Saturation field of competing exchange on a partly bond-decorated hexagonal close-packed lattice, J = (1, −1)

Spins 1/2 sit on the infinite hexagonal close-packed lattice with an extra site on each bond of one kind. Its 3D cell has eight sites (A1, A2, B1 to B6), and A1(1,0,0) is A1 shifted by (1,0,0) cells. Each cell's 18 bonds form two symmetry classes:
class 1, J₁ = 1: A1–A1(1,0,0), A1–A1(0,1,0), A1–A1(1,1,0), A2–A2(1,0,0), A2–A2(0,1,0), A2–A2(1,1,0) (original bonds, making sheets)
class 2, J₂ = −1: A1–B1, A1–B2, A1–B3, A1–B4, A1–B5(0,0,−1), A1–B6(−1,0,0), A2–B1, A2–B2(1,0,1), A2–B3(0,−1,1), A2–B4(0,−1,0), A2–B5, A2–B6 (making a connected net)
H = Σ J Sᵢ·Sⱼ − h Σ Sᶻᵢ counts each bond once, with ħ = 1. Bound h*, the least h at which the fully polarized state is a ground state.

Bounds are rounded outwards (lower ones down, upper ones up), and a tiny safety margin can shift even round values. Gaps and percentages come from the printed bounds.

Let p₁, p₂ average the singlet projector Π = 1/4 − S·S by class, and n average ν = 1/2 − Sᶻ. A cell's energy exceeds the polarized state's by −6p₁ + 12p₂ + 8hn. Since 0 ≤ Πᵢⱼ ≤ νᵢ + νⱼ, and the antiferromagnetic couplings sum to 6 at A1 and 0 at B1, h* ≤ 6.

Give a magnon, or one flipped spin, the amplitudes u = 8, 8, 3, 3, 0, 0, 3, 3 on A1, A2, B1, B2, B3, B4, B5, B6, changing sign with each step along the second axis. A bond's Π is then (Δu)²/2, and by class Σ(Δu)² is 4 × 16² = 1024 and 8 × 5² + 4 × 8² = 456. So h* ≥ (1024 − 456)/(2 × 164) = 71/41 > 1.731.

Each of these optimized states lies below the polarized one for h under its entry, by interval arithmetic.
state | h* ≥
one magnon, with Bloch phases (110°, 121°, 0°) per cell | 2.011
two 11-site and two 1-site clusters, repeated by (2,1,0) (1,2,0) (0,0,1), with n = 0.01 | 1.872
two 11-site and two 1-site clusters joined by two 4-site gates, repeated by (2,1,0) (1,2,0) (0,0,1), with n = 0.01 | 1.875
A search for compact bound states of two, three or four magnons found none that beats one magnon.

Spread the coefficients of −6p₁ + 12p₂ + 8hn over a cluster to make an operator W, perhaps with added terms whose weights cancel over equivalent places. If W ≥ 0, then summing its symmetry copies shows that no state lies below the polarized one, so h* ≤ h. Here are six of 50 clusters tried with tuned weights, each the best trade-off of bound and simplicity in its size range, except V, picked as a weaker contrast:
I, a pentagon with one of its 28 neighbours: A1, B1, A2, B6, A1(1,0,0), A1(0,−1,0)
II, a pentagon with three of its 28 neighbours: A1, B1, A2, B6, A1(1,0,0), A1(0,−1,0), B4(0,−1,0), A1(1,1,0)
III, a pentagon with five of its 28 neighbours: A1, B1, A2, B6, A1(1,0,0), A1(0,−1,0), B4(0,−1,0), A1(1,1,0), A1(1,−1,0), A1(−1,−1,0)
IV, a pentagon with seven of its 28 neighbours: A1, B1, A2, B6, A1(1,0,0), A1(0,−1,0), B4(0,−1,0), A1(1,1,0), A1(1,−1,0), A1(−1,−1,0), A1(0,1,0), A1(2,1,0)
V, a hexagon with six of its 36 neighbours: A1, B4, A2(0,1,0), A2(1,1,0), B4(1,0,0), A1(1,0,0), A2, A1(1,1,0), B1, B6, B6(0,1,0), B1(1,1,0)
VI, a class-1 triangle with nine of its 27 neighbours and two further sites: A1, A1(1,0,0), A1(0,−1,0), B1, B6, B2(1,0,0), B3(0,−1,0), B4(0,−1,0), B5(0,0,−1), A2, A2(0,0,−1), A1(1,1,0), A1(1,−1,0), A1(−1,−1,0)
The table has the best h at which a search by Newton's method certified each, to 0.001, with the number of free weights in brackets.
cluster | sites | equal weights | tuned weights | added pair terms | added three-site terms | gap relative to 2.011 | seconds
I | 6 | 5.318 | 2.203 (4) | 2.056 (12) | 2.056 (27) | 2.2% | 0.8
II | 8 | 4.633 | 2.054 (9) | 2.046 (27) | 2.046 (75) | 1.7% | 1
III | 10 | 3.701 | 2.039 (4) | 2.039 (8) | 2.038 (10) | 1.3% | 1
IV | 12 | 5.094 | 2.037 (15) | 2.035 (61) | not run | 1.2% | 8
V | 12 | 2.203 | none free | none free | not run | 9.5% | 1
VI | 14 | 4.206 | 2.037 (4) | 2.037 (8) | not run | 1.3% | 13

At h = 2.04, number the sites of III from 1 to 10 and share out these weights evenly:
Π, class 1, total −6: −4.2 over 1–5, 1–6, 5–6; −1.8 over 1–8, 1–10, 5–8, 5–9, 6–9, 6–10
Π, class 2, total 12: 6 over 1–2, 4–5, 6–7; 6 over 2–3, 3–4, 3–7
ν, A sites, total 4.08: 5.2 over 1, 5, 6; −2.42 over 3; 1.3 over 8, 9, 10
ν, B sites, total 12.24: 12.24 over 2, 4, 7
With 1 to 6 flipped spins, W's lowest levels are 0.00005, 0.0019, 0.15, 0.32, 1.1, 3.4, and no other sector of flipped spins goes below the least of them. Interval Cholesky factorization proves W ≥ 0.00004 outside the polarized state, where it vanishes, so h* ≤ 2.04. The table's 2.039 comes from a separate certificate at that h, with the weights tuned to seven decimals.

The best upper bound is the table's entry for IV with added pair terms, whose certificate isn't printed. So 2.011 ≤ h* ≤ 2.035. Cluster IV closes 99% of the distance from 6 to 2.011. No state tried beats the single magnon's 2.011, but the bounds leave room for one.